The transverse-field Ising model on a 12-site fragment of the face-centred cubic lattice, at Γ = 1

With Pauli matrices on 12 sites, H = C − Γ Σ Xᵢ and C = Σ J ZᵢZⱼ over 23 bonds:
J = −1 on 1–3, 1–5, 1–6, 2–3, 2–4, 2–5, 3–5, 3–6, 4–5, 4–8, 4–9, 5–6, 5–9, 7–8, 7–10, 7–12, 8–9, 8–10, 8–11, 8–12, 9–11, 10–11, 10–12
Bound the lowest energy E₀.

Bounds are rounded outwards (lower ones down, upper ones up), and the values g(b) are rounded down before they are summed. Errors come from the printed bounds.

C is least, −23, in 2 configurations, such as all up. So −23 − 12×1 = −35 ≤ E₀ ≤ −23. Give each site half of its bonds' energy, of size at most ½Σ|J|. Xᵢ anticommutes with that, so E₀ ≥ −6×√(1² + 1.5²) − 4×√(1² + 2²) − 2×√(1² + 3²) ≥ −26.086.

No off-diagonal element is positive, so E₀ ≥ min Hψ/ψ over configurations, for any ψ > 0 (Barta). Take ψ = r^(C/2) with r = 0.682. If flipping site i raises C by 2bᵢ, then Hψ/ψ = Σ g(bᵢ) with g(b) = −b/2 − 0.682ᵇ, which is at least −3.101 at b = 6, −2.217 at 4, −1.818 at 3, −1.466 at 2, −1.182 at 1, −1 at 0, −0.967 at −1, −1.15 at −2, −1.653 at −3, −2.623 at −4, −6.938 at −6. The worst configuration at each value of C:
C | configurations | down spins of the worst | Hψ/ψ
−23 | 2 | {} | 2g(6) + 4g(4) + 6g(3) ≥ −25.978
−17 | 18 | {1} | g(6) + 4g(4) + 4g(3) + g(2) + g(1) + g(−3) ≥ −23.542
−15 | 20 | {3} | g(6) + 4g(4) + 3g(3) + 3g(1) + g(−4) ≥ −23.592
−13 | 22 | {1,3} | g(6) + 3g(4) + 3g(3) + g(2) + g(1) + 2g(−1) + g(−2) ≥ −20.938
−11 | 80 | {5} | g(6) + g(4) + 3g(3) + 3g(2) + 3g(1) + g(−6) ≥ −25.654
−9 | 138 | {3,7} | 4g(4) + g(3) + g(2) + 4g(1) + g(−3) + g(−4) ≥ −21.156
−7 | 192 | {3,4} | 2g(4) + 3g(3) + 2g(2) + 2g(1) + g(−1) + 2g(−4) ≥ −21.397
−5 | 310 | {2,8} | g(4) + 2g(3) + 3g(2) + 3g(1) + g(0) + g(−3) + g(−6) ≥ −23.388
−3 | 448 | {3,8} | g(4) + 3g(2) + 6g(1) + g(−4) + g(−6) ≥ −23.268
−1 | 566 | {1,3,8} | 4g(2) + 4g(1) + 2g(−1) + g(−2) + g(−6) ≥ −20.614
1 | 700 | {5,8} | 2g(2) + 6g(1) + 2g(0) + 2g(−6) ≥ −25.9
3 | 754 | {2,5,8} | g(2) + 5g(1) + 2g(0) + g(−1) + g(−2) + g(−4) + g(−6) ≥ −21.054
5 | 560 | {3,5,8} | g(2) + 3g(1) + 2g(0) + 3g(−1) + g(−2) + g(−4) + g(−6) ≥ −20.624
7 | 238 | {1,2,6,9,10} | g(2) + 2g(1) + g(0) + 3g(−1) + 2g(−2) + g(−3) + 2g(−4) ≥ −16.93
9 | 46 | {3,5,8,10} | 2g(0) + 6g(−1) + 2g(−2) + 2g(−4) ≥ −15.348
11 | 2 | {1,2,6,8,9,10} | 4g(−1) + 6g(−2) + 2g(−3) ≥ −14.074
So Barta's bound is E₀ ≥ −25.978.

The eigenvector certifies −24.66960 ≤ E₀ ≤ −24.66959. It has mean X ≈ 0.28, and weight ≈ 0.78 on the 2 minima of C. Optimized Barta and Rayleigh bounds, with sizes counted after symmetry, and errors from that upper end relative to the 1.66959 that it gains below −23:
  log ψ ∝ C (1 parameter): −25.964 (78%) and −24.112 (33%)
  a weight per bond (10 parameters): −25.010 (20%) and −24.377 (18%)
  + ZᵢZⱼ at distance 2 (18 parameters): −24.822 (9.1%) and −24.544 (7.5%)
  + all ZᵢZⱼ (26 parameters): −24.791 (7.3%) and −24.616 (3.2%)
  + any function of each bᵢ (36 parameters, 0.2 s): −24.681 (0.68%) and −24.6596 (0.60%)
Minimizing ⟨H⟩ subject only to ⟨O†O⟩ ≥ 0 needs no enumeration. It gives −24.906 (14%; 83 moments) with O spanned by 1 and single Paulis, −24.906 (14%; 223 moments) with bond ZZ too and −24.6750 (0.32%; 1608 moments, 2 s) with all bond strings.

The two simple lower bounds at other fields, each retuned:
Γ | anticommutation ≥ | r | Barta ≥ | E₀ ≤
0.25 | −23.21 | 0.53 | −23.32 | −23.10
3 | −43.04 | 0.8382 | −41.61 | −38.90
10 | −122.35 | 0.949 | −121.34 | −120.63